Two-sided bounds on the ionization energies of methyllithium

Methyllithium, H₃CLi, has C–Li in that order along the threefold axis z, and one H in the yz plane. It has C–H = 1.11 Å, C–Li = 1.97 Å and ∠HCLi = 113°. Ĥ is the Coulomb Hamiltonian of 8 electrons (4 more are frozen) in 8 orbitals: 3a₁² 1e⁴ 4a₁² of Hartree–Fock (RHF) in cc-pVDZ, and the span of their 4 most occupied MP2 natural virtuals. Its rounded integrals define a finite-basis problem, not the continuum one. Energies are in eV, with totals counted from E(RHF) = −47.021 Eh. The Fock levels are 3a₁ −22.26 (53% on C), 1e −12.16 (52% on C), 4a₁ −7.74 (78% on C), 5a₁ 15.77, 2e 17.81 (52% on H) and 6a₁ 19.04. Percentages are uncertified weights of orbitals on sets of like atoms and, below, of vectors in excitations i → a of the RHF determinant (only the largest are listed).

ψ is the lowest of 924 ¹A′ states (in Cs). Bound the vertical ionization energies I₁ ≤ I₂ ≤ …, counted within each symmetry, to ²A′ and ²A″ states of H₃CLi⁺ in the same orbitals, with trial spaces of up to n + 1 holes and n particles (1h, 2h1p, …) and sharp floors under higher levels. Bounds are rounded outwards. Widths are taken from the printed bounds; other table entries, intermediate steps and diagnostics use unrounded values.

As exceptions, the intervals for I + ε and comparisons between bounds come from the printed numbers. In the tables, the Ritz value θ₁ is an upper bound, and so is rounded up.

A converged Temple bound fixes ψ's energy at −2.2589. Counted from there, Ritz values θ_j are upper bounds on I_j. Let W be the Gram matrix of their residuals, with W₁₁ = σ₁². Let β_m be level m + 1, rounded down after an untimed diagonalization and proved by a Cholesky factorization, so that I_(m+1) ≥ β_m. If θ_m < β_m, the eigenvalues of the m×m matrix θ_j δ_jk − W_jk/√((β_m − θ_j)(β_m − θ_k)) are lower bounds on I₁ to I_m (Lehmann; Temple for m = 1).

²A′ has 1204 states, beginning with 92% 4a₁ hole, 92% 1e hole, 68% 3a₁ hole and 68% 4a₁² → 5a₁, and β₁ = 11.45, β₂ = 19.98 and β₃ = 21.90. The bare 4a₁ hole has θ = 7.738 + 2.259, and 36% of its variance is from 2h1p terms; its largest part is 20% 1e² 4a₁ → 2e². At 3h2p, θ₁ = 7.111, θ₂ = 11.610, W₁₁ = 12.75, W₂₂ = 12.00 and |W₁₂| = 0. Temple gives I₁ ≥ 7.111 − 12.75/(11.45 − 7.111) ≈ 4.17. For m = 2 the diagonal is 7.111 − 12.75/12.869 = 6.12 and 11.610 − 12.00/8.370 = 10.18, so I₁ ≥ 6.11 and I₂ ≥ 10.17.
space | size | ms | θ₁ | σ₁ | I₁ ≥ (m = 1) | I₁ ≥ (m = 2) | I₁ ≥ (m = 3) | I₂ without β₁ | I₃ without β₂
1h | 3 | 5 | 10.00 | 11.4 | −79.65 | −8.44 | – | [−3.05, 14.42] | ≤ 24.52
2h1p | 39 | 5 | 8.36 | 8.31 | −13.99 | 2.41 | −229 | [3.26, 12.92] | [5.04, 21.62]
3h2p | 215 | 9 | 7.12 | 3.57 | 4.17 | 6.11 | 5.55 | [10.17, 11.62] | [10.44, 20.38]
4h3p | 602 | 45 | 6.98 | 1.81 | 6.24 | 6.72 | 6.75 | [11.15, 11.50] | [17.85, 20.04]
5h4p | 989 | 130 | 6.947 | 0.605 | 6.865 | 6.918 | 6.922 | [11.426, 11.457] | [19.63, 20.00]
6h5p | 1165 | 260 | 6.9441 | 0.201 | 6.9351 | 6.9409 | 6.9413 | [11.4498, 11.4544] | [19.960, 19.989]
At 2h1p, m = 2 is 3.8 times as tight as Temple.

²A″ has 1148 states, beginning with 92% 1e hole, 82% 4a₁² → 2e, 65% 1e 4a₁ → 5a₁ and 47% 1e 4a₁ → 2e, and β₁ = 22.84, β₂ = 24.75 and β₃ = 25.18. The bare 1e hole has θ = 12.156 + 2.259, and 33% of its variance is from 2h1p terms; its largest part is 12% 1e² 4a₁ → 5a₁ 2e. At 2h1p, Temple gives I₁ ≥ 12.911 − 8.411²/(22.84 − 12.911) ≈ 5.78.
space | size | ms | θ₁ | σ₁ | I₁ ≥ (m = 1) | I₁ ≥ (m = 2) | I₁ ≥ (m = 3)
1h | 1 | 2 | 14.42 | 11.3 | −0.68 | – | –
2h1p | 29 | 4 | 12.92 | 8.41 | 5.78 | −458 | –
3h2p | 197 | 7 | 11.62 | 3.46 | 10.54 | −13.51 | –
4h3p | 574 | 33 | 11.50 | 1.89 | 11.17 | 11.22 | 11.23
5h4p | 951 | 130 | 11.457 | 0.565 | 11.428 | 11.432 | 11.433
6h5p | 1119 | 200 | 11.4544 | 0.218 | 11.4501 | 11.4507 | 11.4509
At 2h1p, m = 2 is 66 times looser than Temple.

The best bounds, including those from β, compare with Koopmans' theorem (ε is the Fock level, as rounded) as follows, for the distinct tabulated levels enclosed to within 2 eV:
state | largest part | I | width/I | Koopmans' −ε | I + ε
1 ²A′ | 92% 4a₁ hole | [6.9413, 6.9441] | 0.040% | 7.74 | [−0.7987, −0.7959]
2 ²A′ | 92% 1e hole | [11.45, 11.4544] | 0.038% | 12.16 | [−0.7100, −0.7056]
3 ²A′ | 68% 3a₁ hole | [19.98, 19.989] | 0.045% | 22.26 | [−2.280, −2.271]